Charge transfer with three strictly correlated electrons on 7 sites of a simple cubic lattice

A finite lattice model has three electrons, at most one per site. The sites are A (1,0,0), B (2,0,0), C (2,1,0), D (1,0,1), E (2,0,1), F (0,1,1), G (1,1,1). The Coulomb pair energy 36/r is rounded to w = 36, 25, 21, 16, 15 at squared distances r² = 1, 2, 3, 5, 6. For 0 ≤ x ≤ 0.5 the mean occupations are ρ = A 0.5 − x, B 1 − x, C 0.45, D 0.3, E 0.45, F 0.1 + x, G 0.2 + x. A plan is a mixture of configurations (lists of occupied sites) with these means, and V(x) is the least mean repulsion of any plan.

The pair energies are
   B  C  D  E  F  G
A 36 25 36 25 21 25
B    36 25 36 15 21
C       21 25 16 25
D          36 25 36
E             16 25
F                36

Lower bounds. For a potential u on the sites, let c be the least of repulsion minus summed u over the 35 configurations. Averaging over a plan gives V(x) ≥ c + Σ u_i ρ_i(x), a line of slope u_F + u_G − u_A − u_B. Each u below is optimal at the stated x, and a configuration that attains c is in brackets.
1. At x = 0, u = (30, 52, 30, 15, 30, 0, 15) has c = 97 − 112 = −15 (ABC) and Σuρ = 101.5 − 67x, so V ≥ 86.5 − 67x.
2. At x = 0.5, u = (0, 2, 0, 12, 7, 2, 20) has c = 75 − 27 = 48 (AEG) and Σuρ = 12.95 + 20x, so V ≥ 60.95 + 20x.
3. Lines 1 and 2 cross at x ≈ 0.29, where u = (17, 25, 17, 17, 17, 0, 17) has c = 82 − 59 = 23 (ABG) and Σuρ = 57.3 − 25x, so V ≥ 80.3 − 25x.
4. Lines 1 and 3 cross at x ≈ 0.15, where u = (18, 28, 18, 15, 18, 0, 15) has c = 82 − 61 = 21 (ABG) and Σuρ = 60.7 − 31x, so V ≥ 81.7 − 31x.
5. Lines 2 and 3 cross at x = 0.43, where u = (10, 17, 10, 10, 10, 0, 18) has c = 82 − 45 = 37 (ABG) and Σuρ = 37.6 − 9x, so V ≥ 74.6 − 9x.
6. Lines 3 and 4 cross at x ≈ 0.23, where u = (18, 27, 17, 16, 18, 0, 15) has c = 82 − 60 = 22 (ABG) and Σuρ = 59.55 − 30x, so V ≥ 81.55 − 30x.
7. Lines 3 and 5 cross at x ≈ 0.36, where u = (10, 18, 10, 10, 10, 0, 17) has c = 82 − 45 = 37 (ABG) and Σuρ = 38.4 − 11x, so V ≥ 75.4 − 11x.
8. Lines 2 and 5 cross at x ≈ 0.47, where u = (5, 7, 5, 10, 5, 0, 18) has c = 75 − 28 = 47 (ACG) and Σuρ = 20.6 + 6x, so V ≥ 67.6 + 6x.

Upper bounds. At both ends, and wherever the highest line changes, a plan attains it:
x = 0: 0.3 BCD + 0.25 ABE + 0.15 ABC + 0.1 ABG + 0.1 BEF + 0.1 BEG costs 0.3·82 + 0.25·97 + 0.15·97 + 0.1·82 + 0.1·67 + 0.1·82 = 86.5.
Lines 1 and 4, x = 4.8/36 = 2/15: 0.3 BCD + 7/30 ABG + 13/60 BEF + 2/15 ACE + 0.1 BEG + 1/60 BCF costs 0.3·82 + (7/30)·82 + (13/60)·67 + (2/15)·75 + 0.1·82 + (1/60)·67 = 2327/30.
Lines 4 and 6, x = 0.15: 0.3 BCD + 0.25 ABG + 0.2 BEF + 0.1 ACE + 0.1 BEG + 0.05 CEF costs 0.3·82 + 0.25·82 + 0.2·67 + 0.1·75 + 0.1·82 + 0.05·57 = 77.05.
Lines 6 and 3, x = 1.25/5 = 0.25: 0.25 ABG + 0.25 CEF + 0.2 BCD + 0.2 BEG + 0.1 BDF costs 0.25·82 + 0.25·57 + 0.2·82 + 0.2·82 + 0.1·65 = 74.05.
Lines 3 and 7, x = 4.9/14 = 0.35: 0.35 CEF + 0.2 BDG + 0.15 ABG + 0.1 BCG + 0.1 BDF + 0.1 BEG costs 0.35·57 + 0.2·82 + 0.15·82 + 0.1·82 + 0.1·65 + 0.1·82 = 71.55.
Lines 7 and 5, x = 0.8/2 = 0.4: 0.4 CEF + 0.3 BDG + 0.1 ABG + 0.1 BFG + 0.05 BCG + 0.05 BEG costs 0.4·57 + 0.3·82 + 0.1·82 + 0.1·72 + 0.05·82 + 0.05·82 = 71.
Lines 5 and 8, x = 7/15: 1/3 CEF + 0.3 BDG + 7/30 BFG + 0.1 CEG + 1/60 ACG + 1/60 AEG costs (1/3)·57 + 0.3·82 + (7/30)·72 + 0.1·75 + (1/60)·75 + (1/60)·75 = 70.4.
Lines 8 and 2, x = 6.65/14 = 0.475: 0.3 CEF + 0.275 BDG + 0.25 BFG + 0.125 CEG + 0.025 AEG + 0.025 CDF costs 0.3·57 + 0.275·82 + 0.25·72 + 0.125·75 + 0.025·75 + 0.025·62 = 70.45.
x = 0.5: 0.25 BDG + 0.25 BFG + 0.25 CEF + 0.15 CEG + 0.05 CDF + 0.05 EFG costs 0.25·82 + 0.25·72 + 0.25·57 + 0.15·75 + 0.05·62 + 0.05·77 = 70.95.
Mixing neighbouring plans attains it in between, so V is exact throughout. Its greatest sag below its end-to-end chord is 4.79, and relative to that the largest gap was 128% with 2 lines, 25% with 3 or 4, 1.8% with 5 or 6 and 1.3% with 7.

At a kink two potentials are optimal, so their difference stops a combination of counts n from fluctuating:
x | slope | in every optimal plan
2/15 | −67 → −31 | n(DFG) − n(B) = 0
0.15 | −31 → −30 | n(D) − n(BC) = −1
0.25 | −30 → −25 | 3n(G) + 2n(D) + n(CF) − n(B) = 2, and also n(ADE) = 1
0.35 | −25 → −11 | n(FG) = 1
0.4 | −11 → −9 | n(G) − n(B) = 0
7/15 | −9 → 6 | n(DFG) − n(B) = 1
0.475 | 6 → 20 | n(ABC) = 1
For any bias b between −67 and −31, V(x) − bx is least at x = 2/15.